LiHe⁴⁺ at a bond length of 6, lowest δ state: a lower bound from the local energy, built term by term

An electron moves around two fixed nuclei on the z axis: A, of charge 3, at z = −3, and B, of charge 2, at z = 3. Its distances are a from A and b from B. E is the lowest level with angular momentum 2 about the z axis. In atomic units, without the constant Coulomb energy between A and B,
  H = −∇²/2 + V, with V = −3/a − 2/b.
A large variational calculation gives E ≈ −0.817266 (computed), and the continuum for this symmetry starts at 0. The task is to prove a lower bound without a basis set.

Use the prolate spheroidal coordinates λ = (a + b)/6 and μ = (a − b)/6, and let p = λ² − μ², so that λ ≥ 1, −1 ≤ μ ≤ 1 and V = μ/(3p) − 5λ/(3p). The lowest state is unique and has no nodes beyond those that its symmetry forces, so it is χ times a function of λ and μ, where χ = (x + iy)². As ∇²χ = 0, ∇²(χf) = χΔf, where Δf = ∇²f + 2∇χ·∇f/χ. Then
  |∇λ|² = (λ² − 1)/(9p), |∇μ|² = (1 − μ²)/(9p), ∇λ·∇μ = 0, Δλ = 2λ/(3p), Δμ = −2μ/(3p).

The local energy of φ = χ exp(−S) is
  W = Hφ/φ = V + ΔS/2 − |∇S|²/2.
For any state ψ of this form, integration by parts gives ⟨ψ|H − W|ψ⟩ = ∫|∇ψ − ψ∇φ/φ|²/2 ≥ 0, so E ≥ inf W (Barta's inequality). Here S must be finite inside the region. It may have cusps, but no kink across a surface, which would add a delta function to W. W is concave in the coefficients of S, so optimizing them is a convex problem with one constraint for each configuration, and only a few constraints are active. Adding a multiple of f to S changes W at the rate Δf/2 − ∇S·∇f. It can raise the best bound by at most its coefficient times the sum of these rates, weighted by the active constraints' Lagrange multipliers. Limits are for ε → 0⁺. Where W diverges, the constraint is that its leading coefficient is not negative, and the rates are those of that coefficient. The rates use the printed coefficients. Multipliers and optimized values are only computed. The multipliers add up to 1, apart from those where W diverges, and negligible ones are left out. “Proved” means that W ≥ the bound, with its denominators cleared, was verified rigorously for all configurations by Bernstein subdivision. Proved bounds are rounded down, and the gaps and their percentages come from the bounds and E as printed.

Start with S = αλ + βμ, for which
  W = −α²(λ² − 1)/(18p) − β²(1 − μ²)/(18p) + (α − 5)λ/(3p) + (1 − β)μ/(3p).
With β = 1 and α = 5, E ≥ −1.39 is proved, which leaves a gap of 0.57 to the computed E.
At the optimum, the active constraints are:
  (1) λ = 2, μ = 1 (on the axis, 3.0 from B): W = −α²/18 + 2α/9 − β/9 − 1, multiplier 1
  (2) λ = 1, μ = ε − 1 (at A): εW → α/6 + β/6 − 1, multiplier 1.3
  (3) λ = 1 + ε, μ = 1 (at B): εW → α/6 − β/6 − 2/3, multiplier 0.67
Constraint (1) lies on μ = 1, where
  W = −α²/18 + (1 − β)/(3(λ² − 1)) + (α − 5)λ/(3(λ² − 1)).

Each new term comes from a scan of simple ones, with constants sized from the variational wave function. Every candidate in turn is added, with all the coefficients roughly optimized, and one is picked by how much of the gap it closes, with a penalty for a long Δf. The other candidates shown are sampled afterwards, favouring those that gain, but leaving out any that beat it or nearly tie. Pairs of the candidates shown are tried too, though some may be skipped. A pair is kept only if it looks clearly better than those tried that include the term picked and have no tiny coefficient. The search also tries dropping a term that it added earlier, or changing any constant in it. These tries are reported only when they are adopted.

Round 1. About 40 candidates are tried for a term γf, including these:
  f = μ/λ, Δf = −2(μ/λ³ + 5μ/λ)/(9p).
  f = ln(3 − μ²), Δf = (2(7μ² − 1)/(3 − μ²) + 4(μ⁴ − μ²)/(3 − μ²)²)/(9p).
  f = ln(1.5 − μ), Δf = (6μ/(1.5 − μ) − (1 − μ²)/(1.5 − μ)²)/(9p).
  f = ln(0.5 + λ + μ), Δf = (6(λ − μ)/(0.5 + λ + μ) + (μ² − λ²)/(0.5 + λ + μ)²)/(9p).
  f = μ/(0.5 + λ), Δf = (−6μ/(0.5 + λ) − 6λμ/(0.5 + λ)² + 2μ(λ² − 1)/(0.5 + λ)³)/(9p).
  f = μ²/(1 + μ²), Δf = (2(1 − 7μ²)/(1 + μ²) + 2(11μ⁴ − 5μ²)/(1 + μ²)² + 8(μ⁴ − μ⁶)/(1 + μ²)³)/(9p).
One more from the sample is left out, because its weighted sum of rates is unreliable.
With all the coefficients optimized again:
  f | rates at (1), (2), (3) | weighted sum | best γ | bound
  μ/λ | 0.042, 0.33, −0.33 | 0.25 | no gain (meaning under about 1% of what is left to gain)
  ln(3 − μ²) | 0.11, 0.17, 0.17 | 0.44 | 2.3 | −0.847
  ln(1.5 − μ) | 0.22, −0.067, 0.33 | 0.35 | 4.2 | −0.826
  ln(0.5 + λ + μ) | −0.13, 0.67, 0 | 0.74 | no gain
  μ/(0.5 + λ) | 0.016, 0.19, −0.19 | 0.14 | no gain
  μ²/(1 + μ²) | −0.056, −0.083, −0.083 | −0.22 | −2.8 | −0.902
Keep ln(1.5 − μ), so that S = αλ + βμ + γ ln(1.5 − μ).
With γ = 4.3, β = 4.48 and α = 3.43, E ≥ −0.826 is proved, which leaves a gap of 0.0087.
At the optimum, the active constraints are:
  (1) λ = 1.53, μ = −0.61 (2.8 from A): multiplier 0.82
  (2) λ = 1.53, μ = 0.38 (3.5 from B): multiplier 0.18

Round 2. About 35 candidates are tried for a term δf, including these:
  f = ln(0.5 + λ), Δf = (6λ/(0.5 + λ) − (λ² − 1)/(0.5 + λ)²)/(9p).
  f = μ², Δf = 2(1 − 7μ²)/(9p).
  f = 1/(3 + μ), Δf = (6μ/(3 + μ)² + 2(1 − μ²)/(3 + μ)³)/(9p).
  f = ln(λ² + μ²), Δf = 2(2 + 5λ² + 5μ²)/(9(λ² + μ²)²).
With all the coefficients optimized again:
  f | rates at (1), (2) | weighted sum | best δ | bound
  ln(0.5 + λ) | −0.0094, −0.0085 | −0.0092 | −0.74 | −0.8191
  μ² | 0.015, −0.022 | 0.0083 | 0.13 | −0.8251
  1/(3 + μ) | −0.00033, 0.0086 | 0.0013 | 0.73 | −0.8251
  ln(λ² + μ²) | −0.019, −0.035 | −0.022 | −0.14 | −0.8227
Keep ln(0.5 + λ), so that S = αλ + βμ + γ ln(1.5 − μ) + δ ln(0.5 + λ).
With δ = −0.74, γ = 4.24, β = 4.43 and α = 3.797, E ≥ −0.81917 is proved, which leaves a gap of 0.0019.
At the optimum, the active constraints are:
  (1) λ = 1.64, μ = −0.62 (3.1 from A): multiplier 0.71
  (2) λ = 1.64, μ = 0.37 (3.8 from B): multiplier 0.21
  (3) λ = 1, μ = −0.6 (between A and B, 1.2 from A): multiplier 0.08
Constraint (3) lies on λ = 1, where
  W = (3α + 2δ − 15)/(9(1 − μ²)) + (1 − β)μ/(3(1 − μ²)) + 2γμ/(3(1 − μ²)(3 − 2μ)) − 2γ/(9(3 − 2μ)²) − (β − 2γ/(3 − 2μ))²/18.

Round 3. About 35 candidates are tried for a term ηf, including these:
  f = ln(λ² + μ²).
  f = μ²/(1 + μ²).
  f = μ⁴, Δf = 4(μ² − 3μ⁴)/(3p).
  f = μ⁶, Δf = 2(5μ⁴ − 11μ⁶)/(3p).
  f = μ³, Δf = 2(μ − 4μ³)/(3p).
  f = ln(5 + λ − μ), Δf = (6(λ + μ)/(5 + λ − μ) + (μ² − λ²)/(5 + λ − μ)²)/(9p).
With all the coefficients optimized again:
  f | rates at (1), (2), (3) | weighted sum | best η | bound
  ln(λ² + μ²) | −0.067, −0.077, 0.77 | −0.0021 | no gain
  μ²/(1 + μ²) | −0.013, −0.027, −0.032 | −0.017 | −0.067 | −0.81798
  μ⁴ | 0.052, 0.016, 0.20 | 0.056 | 0.013 | −0.81846
  μ⁶ | 0.056, 0.0075, 0.20 | 0.057 | 0.0064 | −0.81878
  μ³ | −0.035, 0.011, −0.15 | −0.035 | −0.025 | −0.81836
  ln(5 + λ − μ) | −0.0095, 0.0040, 0.071 | −0.00023 | no gain
Keep μ²/(1 + μ²), so that S = αλ + βμ + γ ln(1.5 − μ) + δ ln(0.5 + λ) + ημ²/(1 + μ²).
With η = −0.068, δ = −0.74, γ = 3.98, β = 4.263 and α = 3.7924, E ≥ −0.818 is proved, which leaves a gap of 0.00073.
At the optimum, the active constraints are:
  (1) λ = 1.64, μ = −0.3 (4.0 from A): multiplier 0.5697
  (2) λ = 1.64, μ = −0.75 (2.7 from A): multiplier 0.28
  (3) λ = 1.65, μ = 0.37 (3.8 from B): multiplier 0.1
  (4) λ = 1, μ = −0.75 (between A and B, 0.75 from A): multiplier 0.05
  (5) λ = 1, μ = 0.37 (between A and B, 1.9 from B): multiplier 0.0003

Round 4. About 30 candidates are tried for a term ζf, including these:
  f = 1/λ, Δf = −2(1/λ³ + 2/λ)/(9p).
  f = λμ, Δf = 0.
  f = λμ², Δf = 2(λ − 4λμ²)/(9p).
Two more from the sample are left out, because their weighted sums of rates are unreliable.
With all the coefficients optimized again:
  f | rates at (1), (2), (3), (4), (5) | weighted sum | best ζ | bound
  1/λ | 0.031, 0.038, 0.032, −0.76, −0.39 | −0.0066 | −0.029 | −0.81778
  λμ | −0.058, 0.13, −0.14, −0.28, −0.078 | −0.025 | no gain
  λμ² | 0.102, −0.136, −0.0347, 0.105, 0.000524 | 0.022 | no gain
Keep 1/λ, so that S = αλ + βμ + γ ln(1.5 − μ) + δ ln(0.5 + λ) + ημ²/(1 + μ²) + ζ/λ.
With ζ = −0.03, η = −0.067, δ = −0.827, γ = 3.982, β = 4.264 and α = 3.822, E ≥ −0.81781 is proved, which leaves a gap of 0.00054.

So far, S = 3.822λ + 4.264μ + 3.982 ln(1.5 − μ) − 0.827 ln(0.5 + λ) − 0.067μ²/(1 + μ²) − 0.03/λ
gives E ≥ −0.81781. The gap is 0.095% of the first one, and 0.067% of the binding energy. Optimized, all the terms give −0.81778, and leaving out one that was added earlier would give:
  without ln(1.5 − μ): −0.896
  without ln(0.5 + λ): −0.8200
  without μ²/(1 + μ²): −0.81891

The search went further. Those steps are left out, as each gained little or was not proved, but they did lead to a better bound. The best one proved is E ≥ −0.81777, which leaves a gap of 0.00050, and comes from
  S = 3.822λ + 3.973μ + 3.533 ln(1.5 − μ) − 0.827 ln(0.5 + λ) − 0.095μ²/(1 + μ²) − 0.03/λ − 0.05μ².